A particle in a polyiamond of twelve triangles

·· ▼A ▲B ·· ·· ··
▼C ▲D ▼E ▲F ▼G ▲H
▲I ▼J ▲K ▼L ·· ··

These equilateral triangles of side 1 are joined along their common edges. Bound the lowest eigenvalue λ₁ of the continuum −∇² with hard walls. How much must be known about the higher levels?

Bounds are rounded outwards (lower ones down, upper ones up), and the tabulated levels μ are rounded down and Ritz values up. Gaps come from the printed bounds.

The area is 3√3, so Faber–Krahn gives λ₁ ≥ 3.496. Along the three lattice directions, chord lengths ℓ are at most (3, 3, 3) in E; (3, 3, 2) in D and F; (3, 2, 2) in J and L. Each chord costs at least π²/ℓ², |∇ψ|² is 2/3 of the three squared derivatives' sum, and no triangle, listed or not, has a smaller Σ1/ℓ² than the first, so λ₁ ≥ (2π²/3)(1/9 + 1/9 + 1/9) ≥ 2.193.

Crouzeix–Raviart functions are linear on each triangle and match only at edge midpoints. Their lowest level μ obeys μu = 16u − 4s, where s sums u over the other edges of an edge's two triangles. By Collatz–Wielandt, the largest s/u for any positive u on the 12 inner edges bounds μ from below:

edge | u | s | s/u ≤
AB | 19 | 58 | 3.053
BE | 58 | 19 + 82 + 77 = 178 | 3.069
CD | 49 | 82 + 69 = 151 | 3.082
DE | 82 | 58 + 49 + 69 + 77 = 253 | 3.086
DJ | 69 | 49 + 82 + 37 + 45 = 213 | 3.087
EF | 77 | 58 + 82 + 46 + 50 = 236 | 3.065
FG | 46 | 77 + 50 + 15 = 142 | 3.087
FL | 50 | 77 + 46 + 31 = 154 | 3.080
GH | 15 | 46 | 3.067
IJ | 37 | 69 + 45 = 114 | 3.082
JK | 45 | 69 + 37 + 31 = 137 | 3.045
KL | 31 | 50 + 45 = 95 | 3.065

So μ ≥ 16 − 4×71/23 = 84/23, from DJ and FG. Liu's bound 1/λ₁ ≤ 1/μ + (0.1893h)² allows for what such functions miss on triangles of side h. With h = 1 it gives λ₁ ≥ 3.229. From above, take a continuous piecewise linear ψ with these values on the lattice with h = 1/2, where dots lie on the wall:

     ·   ·   ·
       ·   2   ·
 ·   ·   ·   8   ·   ·   ·
   ·   7  16  15   7   2   ·
     ·  15  20  13   ·   ·   ·
   ·   7  13  11   ·
 ·   ·   ·   ·   ·

With Σψ² = 1784 and Σψψ′ = 3703 over neighbouring pairs, λ₁ ≤ 32(5352 − 3703)/(5352 + 3703) ≤ 5.828. On finer meshes, the same two methods give:

h | edges | μ | lower | upper | gap/upper | time
1/2 | 60 | 4.531 | 4.354 | 5.821 | 25% | 8 ms
1/4 | 264 | 4.836 | 4.784 | 5.255 | 9.0% | 10 ms
1/8 | 1104 | 4.945 | 4.931 | 5.091 | 3.1% | 20 ms
1/16 | 4512 | 4.9849 | 4.981 | 5.039 | 1.2% | 0.2 s (also bounding λ₂ to λ₅)

The finest mesh also proves λ₂ ≥ ρ = 11.3. For a normalized trial state u of energy Λ < ρ and a field σ with div σ = −Λu, let η² = ∫|σ − ∇u|². Lehmann–Goerisch gives 1/λ₁ ≤ 1/Λ + ρη²/(Λ²(ρ − Λ)).

degree | triangles | η² | lower | upper Λ | gap/upper | time
2 | 48 | 0.094 | 4.91 | 5.08 | 3.3% | 8 ms
4 | 48 | 0.0214 | 4.984 | 5.023 | 0.78% | 10 ms
2 | 128, graded | 0.018 | 4.994 | 5.027 | 0.66% | 20 ms
4 | 208, graded | 0.00011 | 5.00939 | 5.00959 | 0.0040% | 30 ms

Keep degree 4 without grading, whose lowest Ritz values are 5.023, 11.43, 12.85 and 17.68. With n states, ρ must bound level n + 1 and exceed the n-th of these.

n | source of ρ | ρ | λ₁ ≥ | gap/5.023
1 | two equal discs (Krahn–Szegő) | 6.99 | 4.948 | 1.5%
1 | h = 1/2 | 9.24 | 4.976 | 0.94%
1 | h = 1/4 | 10.7 | 4.982 | 0.82%
1 | h = 1/16 | 11.3 | 4.984 | 0.78%
2 | h = 1/16 | 12.6 | 4.987 | 0.72%
4 | h = 1/16 | 19.5 | 4.994 | 0.58%